Testing ten moments of five fermion modes

The c are fermion operators, and n = c†c. Does any state have these means?
  (a) ⟨n₁n₂⟩ = 0.6, ⟨n₁n₃⟩ = 0.3, ⟨n₃n₅⟩ = 0.1, ⟨n₄n₅⟩ = 0.3, ⟨n₁c†₂c₃⟩ = −0.1, ⟨n₃c†₁c₅⟩ = 0.1, ⟨n₅c†₃c₄⟩ = 0.05, ⟨c†₁c†₂c₅c₃⟩ = −0.2, ⟨c†₁c†₂c₅c₄⟩ = −0.3, ⟨c†₁c†₃c₅c₄⟩ = 0.1
  (b) ⟨n₁n₂⟩ = 0.1, ⟨n₁n₃⟩ = 0.15, ⟨n₃n₅⟩ = 0.55, ⟨n₄n₅⟩ = 0.7, ⟨n₁c†₂c₃⟩ = 0.05, ⟨n₃c†₁c₅⟩ = −0.1, ⟨n₅c†₃c₄⟩ = −0.15, ⟨c†₁c†₂c₅c₃⟩ = 0, ⟨c†₁c†₂c₅c₄⟩ = −0.25, ⟨c†₁c†₃c₅c₄⟩ = 0.1
  (c) ⟨n₁n₂⟩ = 0.56, ⟨n₁n₃⟩ = 0.52, ⟨n₃n₅⟩ = 0.08, ⟨n₄n₅⟩ = 0.08, ⟨n₁c†₂c₃⟩ = 0.04, ⟨n₃c†₁c₅⟩ = 0.2, ⟨n₅c†₃c₄⟩ = 0, ⟨c†₁c†₂c₅c₃⟩ = 0.08, ⟨c†₁c†₂c₅c₄⟩ = 0.12, ⟨c†₁c†₃c₅c₄⟩ = 0
  (d) ⟨n₁n₂⟩ = 0.26, ⟨n₁n₃⟩ = 0.08, ⟨n₃n₅⟩ = 0.44, ⟨n₄n₅⟩ = 0.38, ⟨n₁c†₂c₃⟩ = −0.04, ⟨n₃c†₁c₅⟩ = 0.08, ⟨n₅c†₃c₄⟩ = 0.18, ⟨c†₁c†₂c₅c₃⟩ = 0.12, ⟨c†₁c†₂c₅c₄⟩ = −0.12, ⟨c†₁c†₃c₅c₄⟩ = 0.12

(a) For A = x₁·c₂c₁ + x₂·c₃c₁ + x₃·c₅c₃ + x₄·c₅c₄ with real x, every state has ⟨A†A⟩ = xᵀMx ≥ 0 (the D condition). Here Mᵢⱼ is the real part of ⟨Oᵢ†Oⱼ⟩, for the operators O in A. The given means are real, so the adjoint of each operator has the same mean:
  M₁₁ = ⟨n₁n₂⟩; M₁₂ = ⟨n₁c†₂c₃⟩; M₁₃ = ⟨c†₁c†₂c₅c₃⟩; M₁₄ = ⟨c†₁c†₂c₅c₄⟩
  M₂₂ = ⟨n₁n₃⟩; M₂₃ = −⟨n₃c†₁c₅⟩; M₂₄ = ⟨c†₁c†₃c₅c₄⟩
  M₃₃ = ⟨n₃n₅⟩; M₃₄ = ⟨n₅c†₃c₄⟩
  M₄₄ = ⟨n₄n₅⟩
With the given numbers, M = [[0.6, −0.1, −0.2, −0.3], [−0.1, 0.3, −0.1, 0.1], [−0.2, −0.1, 0.1, 0.05], [−0.3, 0.1, 0.05, 0.3]]. No principal 2 × 2 minor is negative. Completing squares,
  20xᵀMx = (1/2)(−4x₁ − 2x₂ + 2x₃ + x₄)² + (2x₁ − 3x₂ − 2x₄)² + (3/2)(−2x₂ + x₄)² − 11x₂².

The squared forms are independent, so a negative coefficient makes xᵀMx negative for some x, and no state has these means. For example, A = c₂c₁ + c₃c₁ + 2c₅c₃ demands ⟨n₁n₂⟩ + ⟨n₁n₃⟩ + 4⟨n₃n₅⟩ + 2⟨n₁c†₂c₃⟩ − 4⟨n₃c†₁c₅⟩ + 4⟨c†₁c†₂c₅c₃⟩ ≥ 0, but 0.6 + 0.3 + 4·0.1 + 2·(−0.1) − 4·0.1 + 4·(−0.2) = −0.1.

(b) With the given numbers, M = [[0.1, 0.05, 0, −0.25], [0.05, 0.15, 0.1, 0.1], [0, 0.1, 0.55, −0.15], [−0.25, 0.1, −0.15, 0.7]]. Completing squares,
  20xᵀMx = (1/2)(2x₁ + x₂ − 5x₄)² + (3/2)(3x₂ − 2x₃ + x₄)² + (1/5)(11x₂ + 5x₃)² − (176/5)x₂².

No state has these means: A = 2c₂c₁ − c₃c₁ + c₅c₄ demands 4⟨n₁n₂⟩ + ⟨n₁n₃⟩ + ⟨n₄n₅⟩ − 4⟨n₁c†₂c₃⟩ + 4⟨c†₁c†₂c₅c₄⟩ − 2⟨c†₁c†₃c₅c₄⟩ ≥ 0, but 4·0.1 + 0.15 + 0.7 − 4·0.05 + 4·(−0.25) − 2·0.1 = −0.15.

(c) With the given numbers, M = [[0.56, 0.04, 0.08, 0.12], [0.04, 0.52, −0.2, 0], [0.08, −0.2, 0.08, 0], [0.12, 0, 0, 0.08]]. Completing squares,
  25xᵀMx = (1/2)(3x₁ + 2x₄)² + (1/2)(2x₁ − 5x₂ + 2x₃)² + (1/2)(12x₁ + x₂)² − (129/2)x₁².

No state has these means: A = c₂c₁ − c₃c₁ − 3c₅c₃ − c₅c₄ demands ⟨n₁n₂⟩ + ⟨n₁n₃⟩ + 9⟨n₃n₅⟩ + ⟨n₄n₅⟩ − 2⟨n₁c†₂c₃⟩ − 6⟨n₃c†₁c₅⟩ + 6⟨n₅c†₃c₄⟩ − 6⟨c†₁c†₂c₅c₃⟩ − 2⟨c†₁c†₂c₅c₄⟩ + 2⟨c†₁c†₃c₅c₄⟩ ≥ 0, but 0.56 + 0.52 + 9·0.08 + 0.08 − 2·0.04 − 6·0.2 − 6·0.08 − 2·0.12 = −0.12.

(d) With the given numbers, M = [[0.26, −0.04, 0.12, −0.12], [−0.04, 0.08, −0.08, 0.12], [0.12, −0.08, 0.44, 0.18], [−0.12, 0.12, 0.18, 0.38]]. Completing squares,
  50xᵀMx = (−x₁ + 2x₂ − 2x₃ + 3x₄)² + (1/10)(−3x₁ + 15x₃ + 10x₄)² + (1/1110)(111x₁ + 85x₃)² − (1222/111)x₃².

No state has these means: A = c₂c₁ − 2c₃c₁ − c₅c₃ + c₅c₄ demands ⟨n₁n₂⟩ + 4⟨n₁n₃⟩ + ⟨n₃n₅⟩ + ⟨n₄n₅⟩ − 4⟨n₁c†₂c₃⟩ − 4⟨n₃c†₁c₅⟩ − 2⟨n₅c†₃c₄⟩ − 2⟨c†₁c†₂c₅c₃⟩ + 2⟨c†₁c†₂c₅c₄⟩ − 4⟨c†₁c†₃c₅c₄⟩ ≥ 0, but 0.26 + 4·0.08 + 0.44 + 0.38 − 4·(−0.04) − 4·0.08 − 2·0.18 − 2·0.12 + 2·(−0.12) − 4·0.12 = −0.08.